Moment hierarchy for the spin-1/2 Heisenberg model on a modulated dice lattice, J = (1, 0.2)

Spins 1/2 sit on an infinite dice lattice with a periodic pattern of couplings. Its 2D cell has nine sites (A, B1, B2, C1 to C6), and C1(0,−1) is C1 shifted by (0,−1) cells. Each cell's 18 bonds form two symmetry classes:
class 1, J₁ = 1: A–C1(0,−1), A–C2, A–C3, A–C4(0,−1), A–C5, A–C6 (making six-arm stars)
class 2, J₂ = 0.2: B1–C1, B1–C2, B1–C3, B1–C4, B1–C5(1,0), B1–C6(1,0), B2–C1(−1,0), B2–C2(−1,1), B2–C3, B2–C4, B2–C5, B2–C6(0,1) (making a connected net)
H = Σ J Sᵢ·Sⱼ counts each bond once, with ħ = 1. Bound the ground-state energy per site, e.

Bounds and proved ranges are rounded outwards (lower ends down, upper ends up), and a tiny safety margin can shift even round values. Gaps and percentages come from the printed numbers.

Let c₁, c₂ be the means of ⟨S·S⟩ over each class. Then e = (2/3)c₁ + (4/15)c₂. Squares give a first bound. Their four-spin terms cancel by S×S = iS, and an unbonded pair is given its extreme S·S.
Let S be A's spin, and L₁ the sum over C1(0,−1), C2, C3, C4(0,−1), C5, C6. For U = −4S − 0.5 L₁ + iS×L₁ and V = 2 + S·L₁,
  0 ≤ U†·U + V² = 16 + 14S·L₁ + L₁².
On average S·L₁ = 6c₁ and L₁² ≤ 12, so 84c₁ ≥ −28.
Let S be B1's spin, and L₂ the sum over C1, C2, C3, C4, C5(1,0), C6(1,0). For U = −4S − 0.5 L₂ + iS×L₂ and V = 2 + S·L₂,
  0 ≤ U†·U + V² = 16 + 14S·L₂ + L₂².
On average S·L₂ = 6c₂ and L₂² ≤ 12, so 84c₂ ≥ −28.
Multiplying by 0.007937 and 0.003175 and adding gives e ≥ −0.31114 + R, with the remainder R = −0.00005 c₁ − 0.00004 c₂ (rounded away from zero). Since c₁ ≤ 1/4 and c₂ ≤ 1/4, R ≥ −0.00003. So e ≥ −0.3112.

Any state bounds e from above. These repeat a unit along the given cell vectors, perhaps with commuting or disjoint gates on top, so that interval arithmetic can evaluate them on the infinite lattice.
optimized unit | repeated by | e ≤
nine unentangled spins | (1,0) (0,1) | −0.2333
nine spins with 18 commuting gates exp(−iθSᶻSᶻ), one a bond, in local axes | (1,0) (0,1) | −0.2953
one 16-site and one 11-site cluster | (1,1) (1,−2) | −0.2926
one 16-site and one 11-site cluster joined by six 4-site gates | (1,1) (1,−2) | −0.2977

The matrix ⟨P†Q⟩ over any list of operators is positive semidefinite in every state. A ground state averaged over symmetries keeps its energy, so entries can be equated under translations and 12 point operations, and many vanish or coincide by spin symmetries and time reversal. Optimizing over the remaining entries, or moments, is a semidefinite program, whose dual certificate is verified in interval arithmetic. Lists are centred on A, B1 and C1, with 1 included, and reach is the sum of an operator's sites' distances from the centre, in bonds. For example, with A, C2, C3 as sites 0 to 2, the matrix's real part, summed over components, includes
P \ Q | S₀ | S₁ | S₂ | iS₀×S₁ | iS₀×S₂
S₀ | 3/4 | c₁ | c₁ | −c₁ | −c₁
S₁ | c₁ | 3/4 | ⟨S₁·S₂⟩ | c₁ | 0
S₂ | c₁ | ⟨S₁·S₂⟩ | 3/4 | 0 | c₁
iS₀×S₁ | −c₁ | c₁ | 0 | 3/8 − (1/2)c₁ | (1/2)⟨S₁·S₂⟩
iS₀×S₂ | −c₁ | 0 | c₁ | (1/2)⟨S₁·S₂⟩ | 3/8 − (1/2)c₁

rung | operators added (how many at each centre) | moments | e ≥ | relative gap to −0.2977 | uncertified c₁, c₂ | seconds
1 | Sᵢ to reach 1 (7+7+4) | 10 | −0.7001 | 135% | −0.75, −0.75 | <0.1
2 | Sᵢ to reach 4 (43+43+49) | 84 | −0.7001 | 135% | −0.75, −0.75 | <0.1
3 | Sᵢ·Sⱼ on bonds to reach 3 (18+18+18) | 124 | −0.4450 | 49% | −0.48, −0.48 | <0.1
4 | Sᵢ×Sⱼ on bonds to reach 5 (42+42+39) | 340 | −0.3247 | 9.1% | −0.36, −0.33 | 0.2
5 | rank-2 SᵢSⱼ on bonds to reach 3 (18+18+18) | 340 | −0.3247 | 9.1% | −0.36, −0.33 | 0.2
6 | products of spins two steps apart to reach 2 (63+63+45) | 888 | −0.3051 | 2.5% | −0.33, −0.32 | 0.5
7 | three-spin products to reach 2 (60+60+12) | 1216 | −0.3046 | 2.3% | −0.33, −0.32 | 1
8 | Sᵢ to reach 5 (73+73+64); Sᵢ×Sⱼ on bonds to reach 7 (72+72+72); products of spins two steps apart to reach 4 (207+207+180); three-spin products to reach 4 (132+132+84) | 4372 | −0.3034 | 1.9% | −0.33, −0.32 | 23
Rank 2 is the symmetric traceless part of the tensor product, and pairs two steps apart get all three products. Three-spin products live on connected triples, as Sᵢ(Sⱼ·Sₖ) and Sᵢ·(Sⱼ×Sₖ). The levels of a six-arm star require 6c₁ ≥ −2, but rungs 1, 2, 3, 4 and 5 have −4.50, −4.50, −2.88, −2.16 and −2.16. Rung 6 has −1.98.

Starting from rung 7's −0.3046, each group of operators is either dropped or extended by one shell, and the extensions' gains were used to choose rung 8:
operators | e ≥ if dropped | next reach (how many) | moments | e ≥ if extended
Sᵢ | −0.3079 | 5 (73+73+64) | 1664 | −0.3045
Sᵢ·Sⱼ on bonds | −0.3046 | 5 (42+42+39) | 1400 | −0.3046
Sᵢ×Sⱼ on bonds | −0.3091 | 7 (72+72+72) | 1714 | −0.3044
rank-2 SᵢSⱼ on bonds | −0.3046 | 5 (42+42+39) | 1400 | −0.3046
products of spins two steps apart | −0.3062 | 4 (207+207+180) | 2589 | −0.3043
three-spin products | −0.3051 | 3 (108+108+72) | 1515 | −0.3040
Dropping Sᵢ×Sⱼ on bonds costs most, 0.0045 or 65% of that rung's gap. Of the extensions that were run, that of three-spin products gains most, 0.0006 or 8.7% of that rung's gap. Adding Sᵢ·Sⱼ on bonds gained 0.2551 at first, but none of that is lost by dropping them now.

Rung 8 raises the −0.3112 worked out above to −0.3034, with a separate certificate that isn't printed. So −0.3034 ≤ e ≤ −0.2977, which is 0.0644 to 0.0701 below the unentangled state's −0.2333. Quantum Monte Carlo on 900 sites at temperature 1/40 gives an uncertified −0.3010 ± 0.0001, 42% of the way from the lower bound to the upper. Minimizing and maximizing a mean under rung 7 and e ≤ −0.2977 bounds it too.
symmetry-averaged mean | rung 8, uncertified | best trial state | proved range
c₁ | −0.329 | −0.328 | −0.334 to −0.315
c₂ | −0.315 | −0.297 | −0.327 to −0.283
S·S on A–B1 (2 steps) | 0.196 | not run | 0.136 to 0.232
S·S on A–C4 (3 steps) | −0.176 | not run | −0.256 to −0.065
S·S on A–C1 (3 steps) | −0.173 | not run | −0.245 to −0.066
S·S on A–A(1,0) (4 steps) | 0.138 | not run | ≥ −0.002
S·S on A–B2(1,0) (4 steps) | 0.161 | not run | not run

At other values of J₂, rung 7 and a state with commuting gates, its repeating unit and angles chosen afresh for each row, give these bounds, beside the rung's uncertified means:
J₂ | e ≥ | e ≤ | relative gap | c₁ | c₂ | S·S on A–B1
−0.4 | −0.3504 | −0.3486 | 0.52% | −0.33 | 0.24 | −0.20
−0.2 | −0.2861 | −0.2847 | 0.49% | −0.33 | 0.24 | −0.19
0 | −0.2223 | −0.2212 | 0.50% | −0.33 | −0.06 | 0.04
0.4 | −0.3900 | −0.3757 | 3.8% | −0.33 | −0.32 | 0.20
0.6 | −0.4760 | −0.4574 | 4.1% | −0.33 | −0.32 | 0.20
1 | −0.6487 | −0.6228 | 4.2% | −0.32 | −0.32 | 0.20